Bounds on the spin states of a triangle of two-orbital ions with six electrons

The cluster has six orbitals and six electrons, with model parameters in eV:
- ions A and C: orbitals a and b at ε = 0, with a raised by 0.3; U = 2, J = 0.3
- ion B: orbitals a and b at ε = 0, with a raised by 0.3; U = 2, J = 0.3
Each atom has Σ εᵢnᵢ + U Σ nᵢ↑nᵢ↓, plus Kanamori's (U − 5J/2)nᵢnⱼ − 2J Sᵢ·Sⱼ + J(c†ᵢ↑c†ᵢ↓cⱼ↓cⱼ↑ + h.c.) for each pair of its orbitals. The hopping −t Σσ (c†ᵢσ cⱼσ + h.c.) has t = 0.8 for A(a)–B(a), B(a)–C(a) and A(a)–C(a); t = 0.4 for A(b)–B(b), B(b)–C(b) and A(b)–C(b).

E(S) is this finite model's lowest energy with total spin S, measured from 4.2 eV, the rounded minimum without hopping. Which spin is lowest, and how much of the Hilbert space does a proof need?

Bounds are rounded outwards (lower ones down, upper ones up, after a tiny safety margin that can shift even round values). Unless stated otherwise, differences and percentages come from the printed numbers.

Write n(s) for an atom with n electrons and spin s. The atomic multiplets used below are
- A and C: 0(0) at 0; 1(1/2) at 0 and 0.3; 2(1) at 1.4; 2(0) at 1.876, 2 and 2.724; 3(1/2) at 4.8 and 5.1; 4(0) at 9.6
- B: 1(1/2) at 0 and 0.3; 2(1) at 1.4; 2(0) at 1.876, 2 and 2.724; 3(1/2) at 4.8 and 5.1

Sort the states of spin S into classes by the multiplet on each atom, merging classes that differ by a symmetry of the bond pattern. If a state's parts have lengths xₖ, then ⟨H⟩ ≥ Σ fₖxₖ² − 2Σ τₖₗxₖxₗ, where fₖ is class k's atomic energy and τₖₗ, for l < k, is the norm of the hopping between two classes. So this comparison matrix's lowest eigenvalue bounds E(S) from below. H also conserves the parity of the electron count in each of {A(a), B(a), C(a)} and {A(b), B(b), C(b)}, so each parity sector can have its own matrix, and E(S) is at least the least of their bounds. Numerically a lowest state lies in (even, even) for S = 1 and (odd, odd) for S = 3. There the matrix has 16 classes for S = 1 and one class for S = 3. Hopping within a class lowers f by the amount shown.

class | A B C | f | τ to earlier rows, S = 1 | τ to earlier rows, S = 3 | x² at the bound, S = 1 | true weight
1 | 2(1) 2(1) 2(1) | 0 | no such state | – | – | –
2 | 2(1) 2(1) 2(0) | 0.476 | – | no such state | 0.137 | 0.254
3 | 2(1) 2(0) 2(0) | 1.076 | – | no such state | 0.110 | 0.128
4 | 2(1) 2(1) 2(0) | 1.324 | – | no such state | 0.062 | 0.015
5 | 2(1) 2(0) 2(0) | 1.924 | – | no such state | 0.053 | 0.010
6 | 3(1/2) 2(1) 1(1/2) | 2 | 1.57 to 2, 1.11 to 3, 0.649 to 4, 0.459 to 5, 0.954 within | no such state | 0.229 | 0.324
7 | 3(1/2) 2(0) 1(1/2) | 2.6 | 1.11 to 3, 0.459 to 5, 0.872 to 6, 0.529 within | no such state | 0.056 | 0.071
8 | 3(1/2) 2(1) 1(1/2) | 2.6 | 0.649 to 2, 0.459 to 3, 1.57 to 4, 1.11 to 5, 0.954 within | no such state | 0.121 | 0.0006
9 | 3(1/2) 2(0) 1(1/2) | 4.8 + 1.876 + 0.3 − 4.2 = 2.776 | 0.566 to 2, 0.566 to 3, 0.453 to 6, 0.261 to 7, 0.187 to 8, 0.748 within | no such state | 0.031 | 0.0002
10 | 3(1/2) 2(0) 1(1/2) | 5.1 + 1.876 − 4.2 = 2.776 | 1.13 to 2, 1.13 to 3, 0.905 to 6, 0.523 to 7, 0.375 to 8, 0.374 within | no such state | 0.084 | 0.155
11 | 3(1/2) 2(0) 1(1/2) | 3.2 | 0.459 to 3, 1.11 to 5, 0.872 to 8, 0.108 to 9, 0.216 to 10, 0.529 within | no such state | 0.029 | <10⁻⁵
12 | 3(1/2) 2(0) 1(1/2) | 4.8 + 2.724 + 0.3 − 4.2 = 3.624 | 0.566 to 4, 0.566 to 5, 0.187 to 6, 0.108 to 7, 0.453 to 8, 0.566 to 9, 0.261 to 11, 0.748 within | no such state | 0.016 | <10⁻⁵
13 | 3(1/2) 2(0) 1(1/2) | 5.1 + 2.724 − 4.2 = 3.624 | 1.13 to 4, 1.13 to 5, 0.375 to 6, 0.216 to 7, 0.905 to 8, 0.283 to 10, 0.523 to 11, 0.374 within | no such state | 0.041 | 0.014
14 | 3(1/2) 3(1/2) 0(0) | 5.4 | 0.693 to 6, 0.400 to 7, 1.05 to 9, 0.433 to 12 | no such state | 0.006 | 0.00005
15 | 4(0) 1(1/2) 1(1/2) | 5.4 | 1.39 to 6, 0.800 to 7, 0.523 to 10, 0.216 to 13 | no such state | 0.015 | 0.028
16 | 3(1/2) 3(1/2) 0(0) | 6 | 1.39 to 8, 0.216 to 10, 0.800 to 11, 0.523 to 13 | no such state | 0.007 | 0.00005
17 | 4(0) 1(1/2) 1(1/2) | 6 | 0.693 to 8, 0.433 to 9, 0.400 to 11, 1.05 to 12 | no such state | 0.003 | <10⁻⁵

With their entries unrounded, the matrices' lowest eigenvalues are at least −3.312 and −0.001. Next, keep all states below a cut in f. Alone they give an upper bound. Keeping their coupling to the rest, whose own block is replaced by floors from its comparison matrix, gives a lower bound. For S = 1 the cuts keep 12, 123 and 177 of 189 states. The last row is a verified diagonalization, and the others took 0.7 s in all.

method | E(0) | E(1) | E(2) | E(3)
classes by charge alone | ≥ −2.830 | ≥ −2.832 | ≥ −1.556 | ≥ −0.001
classes by multiplet | ≥ −3.052 | ≥ −3.451 | ≥ −1.585 | ≥ −0.001
classes by multiplet and parity | ≥ −3.052 | ≥ −3.451 | ≥ −1.585 | ≥ −0.001
cut at 1 eV | [−3.052, 0.001] | [−3.451, 0.001] | [−1.414, 0.001] | [−0.001, 0.001]
cut at 3 eV | [−2.164, −1.486] | [−1.969, −1.665] | [−1.122, −1.121] | [−0.001, 0.001]
cut at 6 eV | [−1.750, −1.715] | [−1.937, −1.936] | [−1.122, −1.121] | [−0.001, 0.001]
all states | [−1.7453, −1.7452] | [−1.9366, −1.9365] | [−1.1220, −1.1219] | [−0.0001, 0.0001]

For S = 1 the multiplet bound in the sector shown misses the last row's upper end by 1.3755 eV, or 71% of |E(1)|, which measures the gain from hopping. Making the true state's couplings between classes all negative accounts for 30% of the unrounded slack; that part is interference around loops of classes. Finer classes needn't help: for S = 0, 1 and 2, splitting the charge classes by multiplet lowers the bound. The ground state is a triplet, and the singlet is 191.2 to 191.4 meV higher. Given its upper bound, the rows down to the cut at 6 eV already exclude the other spins shown.

With every hopping scaled, the bound by multiplet and parity and a numerical eigenvector give these brackets.

factor | E(0) | E(1) | E(2) | E(3) | width/|E(1)|
0.25 | [−0.156, −0.127] | [−0.152, −0.110] | [−0.082, −0.067] | [−0.00001, 0.00001] | 38%
0.5 | [−0.789, −0.485] | [−0.920, −0.444] | [−0.407, −0.284] | [−0.00001, 0.00001] | 107%
1.5 | [−5.653, −3.554] | [−6.231, −3.835] | [−2.958, −2.192] | [−0.00001, 0.00001] | 62%
2 | [−8.338, −5.441] | [−9.076, −5.781] | [−4.378, −3.330] | [−0.00001, 0.00001] | 57%